Moment hierarchy for a compass–Heisenberg-type model on the bilayer triangular lattice, K = (1, 1), J = −0.2

Spins 1/2 with Pauli matrices σ = (X, Y, Z) sit on the infinite bilayer triangular lattice. Its 2D cell has two sites (A1, A2), and A1(1,0) is A1 shifted by (1,0) cells. Each cell's seven bonds form two symmetry classes:
class 1, K₁ = 1: x-bonds A1–A1(1,0), A1–A1(0,1), A1–A1(1,−1); y-bonds A2–A2(1,0), A2–A2(0,1), A2–A2(1,−1) (in a layer, making separate nets)
class 2, K₂ = 1: z-bond A1–A2 (rungs, making dimers)
H = Σ K σᵞᵢσᵞⱼ + J Σ σᵢ·σⱼ counts each bond once, with J = −0.2. Here γ is the bond's own axis. Bound the ground-state energy per site, e.

Bounds and proved ranges are rounded outwards (lower ends down, upper ends up). Gaps and percentages come from the printed numbers.

Let k₁, k₂ be the means of ⟨σᵞσᵞ⟩ over each class and c₁, c₂ those of ⟨σ·σ⟩ over each class. Then e = 3k₁ + 0.5 k₂ − 0.6 c₁ − 0.1 c₂. A symmetry that permutes the bonds' axes permutes X, Y and Z with them, by a rotation that includes time reversal if the permutation is odd. One bond is diagonal in Bell states, with levels −0.4, −1.2, 0.8, 0.8. Term by term, e ≥ −(7/2) × 1.2 = −4.2000.

Any state bounds e from above. These repeat a unit along the given cell vectors, perhaps with commuting or disjoint gates on top, so that interval arithmetic can evaluate them on the infinite lattice.
optimized unit | repeated by | e ≤
six unentangled spins | (1,1) (1,−2) | −1.0561
six spins with 21 commuting gates exp(−iθSᶻSᶻ), one a bond, in local axes | (1,1) (1,−2) | −1.2937
one 16-site cluster | (3,−2) (1,2) | −1.2120
one 16-site cluster joined by four 4-site gates | (2,−2) (1,3) | −1.3049

The matrix ⟨P†Q⟩ over any list of operators is positive semidefinite in every state. A ground state averaged over symmetries keeps its energy, so entries can be equated under translations and 24 point operations, and many vanish or coincide by spin symmetries and time reversal. Optimizing over the remaining entries, or moments, is a semidefinite program, whose dual certificate is verified in interval arithmetic. The list is centred on A1, with 1 included, and reach is the sum of an operator's sites' distances from the centre, in bonds. For example, with A1, A1(1,0), A2, A1(−1,0) as sites 0 to 3, the matrix's real part includes
P \ Q | X₀ | X₁ | X₂ | iZ₀Y₂ | iZ₀Y₃
X₀ | 1 | k₁ | ⟨X₀X₂⟩ | ⟨X₀X₂⟩ | ⟨Y₀Y₃⟩
X₁ | k₁ | 1 | ⟨X₁X₂⟩ | 0 | 0
X₂ | ⟨X₀X₂⟩ | ⟨X₁X₂⟩ | 1 | −k₂ | 0
iZ₀Y₂ | ⟨X₀X₂⟩ | 0 | −k₂ | 1 | ⟨X₁X₂⟩
iZ₀Y₃ | ⟨Y₀Y₃⟩ | 0 | 0 | ⟨X₁X₂⟩ | 1

rung | operators added (how many) | moments | e ≥ | relative gap to −1.3049 | uncertified k₁, k₂, c₁, c₂ | seconds
1 | X, Y, Z to reach 1 (24); H's own bond strings to reach 1 (21) | 13 | −1.6266 | 25% | −0.36, −0.63, 0.40, −0.17 | <0.1
2 | X, Y, Z to reach 2 (78); H's own bond strings to reach 2 (39) | 72 | −1.5759 | 21% | −0.30, −0.68, 0.57, −0.10 | <0.1
3 | other Pauli strings on bonds to reach 2 (78) | 111 | −1.4640 | 12% | −0.30, −0.58, 0.53, −0.29 | 0.1
4 | products of spins two steps apart to reach 2 (297) | 700 | −1.4334 | 9.8% | −0.27, −0.63, 0.58, −0.31 | 0.9
5 | three-spin products to reach 2 (567) | 700 | −1.4096 | 8.0% | −0.25, −0.65, 0.62, −0.29 | 1
6 | X, Y, Z to reach 3 (168); H's own bond strings to reach 4 (183); other Pauli strings on bonds to reach 5 (726) | 4284 | −1.3684 | 4.9% | −0.22, −0.68, 0.69, −0.39 | 50
Three-spin products live on connected triples.

Starting from rung 5's −1.4096, each group of operators is either dropped or extended by one shell, and the extensions' gains were used to choose rung 6:
operators | e ≥ if dropped | next reach (how many) | moments | e ≥ if extended
X, Y, Z | −1.4096 | 3 (168) | 1741 | −1.3943
H's own bond strings | −1.4096 | 3 (129) | 1176 | −1.3979
other Pauli strings on bonds | −1.4096 | 3 (258) | 1307 | −1.3825
products of spins two steps apart | −1.4228 | 3 (621) | 1910 | −1.3971
three-spin products | −1.4334 | not run | – | –
Dropping three-spin products costs most, 0.0238 or 23% of that rung's gap. Of the extensions that were run, that of other Pauli strings on bonds gains most, 0.0271 or 26% of that rung's gap. Adding other Pauli strings on bonds gained 0.1119 at first, but none of that is lost by dropping them now.

Rung 6 raises the −4.2000 found by hand to −1.3684, with a separate certificate that isn't printed. So −1.3684 ≤ e ≤ −1.3049, which is 0.2488 to 0.3123 below the unentangled state's −1.0561. Diagonalizing 16 sites with periods (3,−2) (1,2) gives an uncertified −1.3138. Minimizing and maximizing a mean under rung 5 and e ≤ −1.3049 bounds it too.
symmetry-averaged mean | rung 6, uncertified | best trial state | proved range
k₁ | −0.219 | −0.160 | −0.328 to −0.120
k₂ | −0.679 | −0.759 | −0.911 to −0.229
c₁ | 0.686 | 0.831 | not run
c₂ | −0.390 | −0.537 | −1.211 to 0.482

At other values of J, rung 5 and a state with commuting gates, its repeating unit and angles chosen afresh for each row, give these bounds, beside the rung's uncertified means:
J | e ≥ | e ≤ | relative gap | k₁ | k₂ | c₁ | c₂
−0.8 | −2.8373 | −2.7595 | 2.8% | −0.13 | −0.70 | 0.93 | −0.36
−0.6 | −2.3239 | −2.2664 | 2.5% | −0.15 | −0.76 | 0.91 | −0.43
−0.4 | −1.8348 | −1.7801 | 3.1% | −0.17 | −0.75 | 0.86 | −0.44
0 | −1.2798 | −1.1944 | 7.2% | −0.33 | −0.59 | −0.33 | −0.59
0.2 | −1.7627 | −1.5449 | 14% | −0.31 | −0.54 | −0.69 | −1.37
0.6 | −2.9220 | −2.4470 | 19% | −0.29 | −0.53 | −0.74 | −1.54